Casimir bounds for spins 1 on a pair of butterflies linked at the wing tips

All 8 sites have spin s = 1. H = Σ J Sᵢ·Sⱼ over 12 bonds:
J = 2 on 1–2, 5–6
J = 1 on 1–3, 1–4, 2–3, 2–4, 3–7, 4–8, 5–7, 5–8, 6–7, 6–8
Bound E₀, the lowest of its 6561 energies, by splitting H into solvable pieces.

Bounds are rounded outwards (lower ones down, upper ones up). Gaps, the slack and its shares come from the printed numbers.

If H is a sum of pieces, E₀ is at least the sum of their lowest eigenvalues. S(A) sums the spins on the sites A, so S(A)² = Σ s(s+1) + 2Σ Sᵢ·Sⱼ. Two such spins of sizes a and b, coupled to c (written a ⊗ b → c), have S(A)·S(B) = [c(c+1) − a(a+1) − b(b+1)]/2. Images are under the 16 symmetries generated by (5 6), (3 4)(7 8), (1 2) and (1 5)(2 6)(3 7)(4 8).

Minimizing each bond, E₀ ≥ −2×2×1×(1 + 1) − 10×1×(1 + 1) = −28. That would need S₁·S(2,3,4) = −3×2 = −6, below its minimum −4.

A star is a site with some of its neighbours. A linear program shares the couplings among stars:
  S₁·S(2,3,4) ≥ −1×(3 + 1) = −4; likewise S₂·S(1,3,4), S₅·S(6,7,8) and S₆·S(5,7,8)
  S₃·S₇ ≥ −1×(1 + 1) = −2; likewise S₄·S₈
Pairs in several pieces get their full J: 2×1 = 2 on 1–2 (and pairs equivalent by symmetry). So E₀ ≥ −4×4 − 2×2 = −20. No weights do better: ⟨Sᵢ·Sⱼ⟩ = −2 on 1–2, 3–7, 4–8, 5–6; −1 on 1–3, 1–4, 2–3, 2–4, 5–7, 5–8, 6–7, 6–8 obeys all such inequalities at this energy. But it makes S(1,2,3)² = 6 + 2×(−2 − 2×1) = −2, below its minimum 0.

Adding triangles:
  0.5 S(1,2,3)² ≥ 0; likewise S(1,2,4)², S(5,6,7)² and S(5,6,8)²
  S₃·S₇ ≥ −1×(1 + 1) = −2; likewise S₄·S₈
Pairs in several pieces get their full J: 2×1 = 2 on 1–2 (and pairs equivalent by symmetry). Subtract the squares' s(s+1) terms, 6×2 = 12. So E₀ ≥ −2×2 − 12 = −16. Bicliques such as S(1,2)·S(3,4) gain nothing.

S(A)², S(B)² and S(A)·S(B) commute, so mixed pieces are solvable too, bonded or not:
  0.5 S(1,2)·S(3,4) + 0.7 S(1,2)² is least at 1 ⊗ 2 → 1: 0.5×(−3) + 0.7×2 = −0.1 [2 images]
  −0.2 S(1,2)·S(7,8) + 0.1 S(1,2)² is least at 2 ⊗ 2 → 4: −0.2×4 + 0.1×6 = −0.2 [2 images]
  0.5 S₃·S(1,2,7) + 0.1 S(1,2,7)² is least at 1 ⊗ 2 → 1: 0.5×(−3) + 0.1×6 = −0.9 [4 images]
Pairs in several pieces get their full J: 1.4 + 3×0.2 = 2 on 1–2; 2×0.5 = 1 on 1–3, 3–7; 0.2 − 0.2 = 0 on 1–7 (and pairs equivalent by symmetry). Subtract the squares' s(s+1) terms, 4.4×2 = 8.8. So E₀ ≥ −2×0.1 − 2×0.2 − 4×0.9 − 8.8 = −13.

Any state's mean energy bounds E₀ from above. A collinear state with 3, 4, 5 down frustrates 1–2, 6–7, 6–8 and gives −2 − 8×1 + 2×1 + 2 = −6. In a coupled state Sᵢ acts as gᵢS(A) (projection theorem), with g = 1 at first. Joining A to B adds the energy K times the product S(A)·S(B), where K = Σ J gᵢgⱼ over the bonds between them:
  Align S(3,4) to 2: g = 1/2.
  Align S(7,8) to 2: g = 1/2.
  S₁ with S₂, 1 ⊗ 1 → 1: product (2 − 2 − 2)/2 = −1, K = 2, energy −2; g scales by 1/2 and 1/2.
  S₅ with S₆, 1 ⊗ 1 → 1: product (2 − 2 − 2)/2 = −1, K = 2, energy −2; g scales by 1/2 and 1/2.
  S(5,6) with S(7,8), 1 ⊗ 2 → 1: product (2 − 2 − 6)/2 = −3, K = 4×1×(1/2)×(1/2) = 1, energy −3; g scales by (2 − 3)/2 = −1/2 and 3/2.
  S(1,2) with S(5,6,7,8), 1 ⊗ 1 → 2: product (6 − 2 − 2)/2 = 1, K = 0, energy 0; g scales by 1/2 and 1/2.
  S(1,2,5,6,7,8) with S(3,4), 2 ⊗ 2 → 0: product (0 − 6 − 6)/2 = −6, K = 4×1×(1/4)×(1/2) + 2×1×(3/8)×(1/2) = 0.875, energy −5.25.
So E₀ ≤ −2×2 − 3 − 5.25 = −12.25, with S = 0.

method | certified E₀ | relative gap to −12.617
12 bonds | ≥ −28.000 | 122%
+ 32 stars | ≥ −20.000 | 59%
+ 4 triangles | ≥ −16.000 | 27%
+ 2 bicliques | ≥ −16.000 | 27%
8 pieces as above | ≥ −13.000 | 3.0%
SDP, ⟨O†O⟩ ≥ 0 for O linear in the spins (7 moments, <0.1 s) | ≥ −16.001 | 27%
SDP, O quadratic (67 moments, <0.1 s) | ≥ −12.836 | 1.7%
collinear | ≤ −6.000 | 52%
coupled | ≤ −12.250 | 2.9%
diagonalization (blocks ≤ 280, <0.1 s) | −12.618 to −12.617 | 0

Uncertified ⟨Sᵢ·Sⱼ⟩, averaged over images, in the ground state (coupled state in brackets): −1.000 (−1.000) on 1–2, −0.718 (−0.750) on 1–3, −1.436 (−1.125) on 3–7. The last split's slack, −12.617 + 13 = 0.383, divides among its pieces by how far their means in that state (from unrounded correlations) exceed their minima:
piece | mean | minimum | share with images
0.5 S₃·S(1,2,7) + 0.1 S(1,2,7)² | −0.863 | −0.9 | 39%
0.5 S(1,2)·S(3,4) + 0.7 S(1,2)² | −0.036 | −0.1 | 33%
−0.2 S(1,2)·S(7,8) + 0.1 S(1,2)² | −0.146 | −0.2 | 28%

Diagonalization finds S = 0 for the ground state. It puts other total spins, led by 1, above −11.897, so at least 0.72 higher.